How low can the lattice energy of rigid-ion AgBeF₃ be, over all crystal structures?

Ions are modelled as classical hard spheres with central point charges: Ag⁺ of radius 1.15 Å, Be²⁺ of radius 0.35 Å and F⁻ of radius 1.35 Å. Two ions that don't overlap have the energy Z_i Z_j/r, with r in Å, so the unit is e²/(4πε₀ Å), about 14.4 eV. The radii only define a model, which needn't reproduce a real compound. Bound E₀, the infimum of the Ewald energy per formula unit over all periodic arrangements with the composition AgBeF₃, at any density and with any cell.

Bounds are rounded outwards (lower ones down, upper ones up), and the separate crystals' energies up. Gaps come from the printed bounds, as does the final percentage saved, which is rounded up.

Onsager spreads each charge over its ion's surface. By Newton's theorem no pair energy changes, and the total with the self-energies Z²/(2R) is a nonnegative field energy. So E₀ ≥ −(1/1.15 + 4/0.35 + 3/1.35)/2 ≈ −(0.8696 + 11.4286 + 2.2222)/2 ≥ −7.27. Shells of like sign may overlap, since that only lowers their repulsion. So the cations' shells can grow by δ if the anions' shrink by δ. The best δ solves 1/(1.15 + δ)² + 4/(0.35 + δ)² = 3/(1.35 − δ)², and δ = 0.58 gives E₀ ≥ −(1/1.73 + 4/0.93 + 3/0.77)/2 ≈ −(0.578 + 4.3011 + 3.8961)/2 ≥ −4.39.

The contact distances are Ag–Ag 2.3, Ag–Be 1.5, Ag–F 2.5, Be–Be 0.7, Be–F 1.7, F–F 2.7, and the radius ratios are 0.85 and 0.26. Each structure type (or its antitype) below has its free parameters tuned within a range and is shrunk until ions touch. Only the nearest shells are listed.
type | F around Ag | F around Be | touching, to 0.5% | volume (Å³) | E, at most
tilted perovskite (c/a = 2.47) | 3 at 2.51, 6 at 2.70 | 6 at 1.91, 12 at 4.13–4.15 | Ag–F, F–F | 55.0 | −3.249
cubic perovskite | 12 at 2.70, 24 at 4.68 | 6 at 1.91, 24 at 4.27 | F–F | 55.7 | −3.241
ilmenite (c/a = 3.39) | 6 at 2.50, 3 at 3.66 | 3 at 1.70, 3 at 2.37 | Ag–F, Be–F, F–F | 66.0 | −3.194
BaNiO₃ (c/a = 0.8) | 12 at 2.76–2.78, 15 at 4.75–4.77 | 6 at 1.91, 6 at 3.66 | F–F | 59.0 | −3.007
The first is R-3c (hexagonal axes) with a = 5.365 and c/a = 2.466, Ag at (0, 0, 1/4), Be at (0, 0, 0), F at (0.467, 0, 1/4). Separate crystals, AgF (CsCl type, −0.705) + BeF₂ (ideal cristobalite type, −2.619), give −3.324, which is lower.
The tilted perovskite type lies 1.141 above the better smearing bound. No shells overlap in it, so all of that is field energy.

More generally, replace each pair energy by a smooth h_ij(r) that is no larger beyond contact. If the matrix of Fourier transforms ĥ_ij(k) is positive semidefinite, the sum of h over all pairs and self-pairs is a sum of squares over k, so E₀ ≥ −[h_AgAg(0) + h_BeBe(0) + 3h_FF(0)]/2. A semidefinite program takes h_ij as a Gaussian-smoothed pair energy plus a polynomial in r² times a Gaussian, and interval arithmetic verifies it. Its dual is the relaxed optimum, a set of neighbour shells (uncertified, and counted only above 0.02 neighbours) that no crystal need have. Gaps are relative to the best lattice energy found.
method | F touching Ag | F touching Be | h_AgAg(0), h_BeBe(0), h_FF(0) | lower bound | gap | seconds (per Gaussian width)
ionic radii | – | – | 0.870, 11.429, 0.741 | −7.27 | 119% | –
shifted radii | – | – | 0.578, 4.301, 1.299 | −4.39 | 32% | –
degree 3 | 2.5 | 7.33 | 0.4927, 3.1445, 1.2730 | −3.729 | 12% | 0.4
degree 7 | 2.71 | 6.53 | 0.475, 3.062, 1.235 | −3.621 | 8.9% | 0.6
degree 15 | 2.87 | 6.43 | 0.4748, 3.0673, 1.2265 | −3.611 | 8.6% | 1.4
degree 23 | 2.88 | 6.43 | 0.4747, 3.0673, 1.2264 | −3.611 | 8.6% | 3.5
So −3.611 ≤ E₀ ≤ −3.324.

nearest shells | relaxed optimum | tilted perovskite type
Ag around Ag | 4.9 at 4.53, 8.93 at 7.78 | 6 at 3.80, 12 at 5.37–5.39
Be around Ag | 2.56 at 3.75, 5.09 at 5.80 | 8 at 3.29–3.31, 24 at 6.29–6.32
F around Ag | 2.88 at 2.50, 6.54 at 4.25 | 3 at 2.51, 6 at 2.70
Be around Be | 9.77 at 2.99, 3.48 at 3.62 | 6 at 3.80, 12 at 5.37–5.39
F around Be | 6.43 at 1.70, 23.2 at 3.42 | 6 at 1.91, 12 at 4.13–4.15
F around F | 12.6 at 2.70, 11.9 at 4.14 | 8 at 2.70, 2 at 3.56
Without the hard cores between like charges, the bound falls to −3.925, and the optimum has F–F pairs at 2.04.

So forming AgBeF₃ from the separate crystals above can save at most 8.7% of their lattice energy.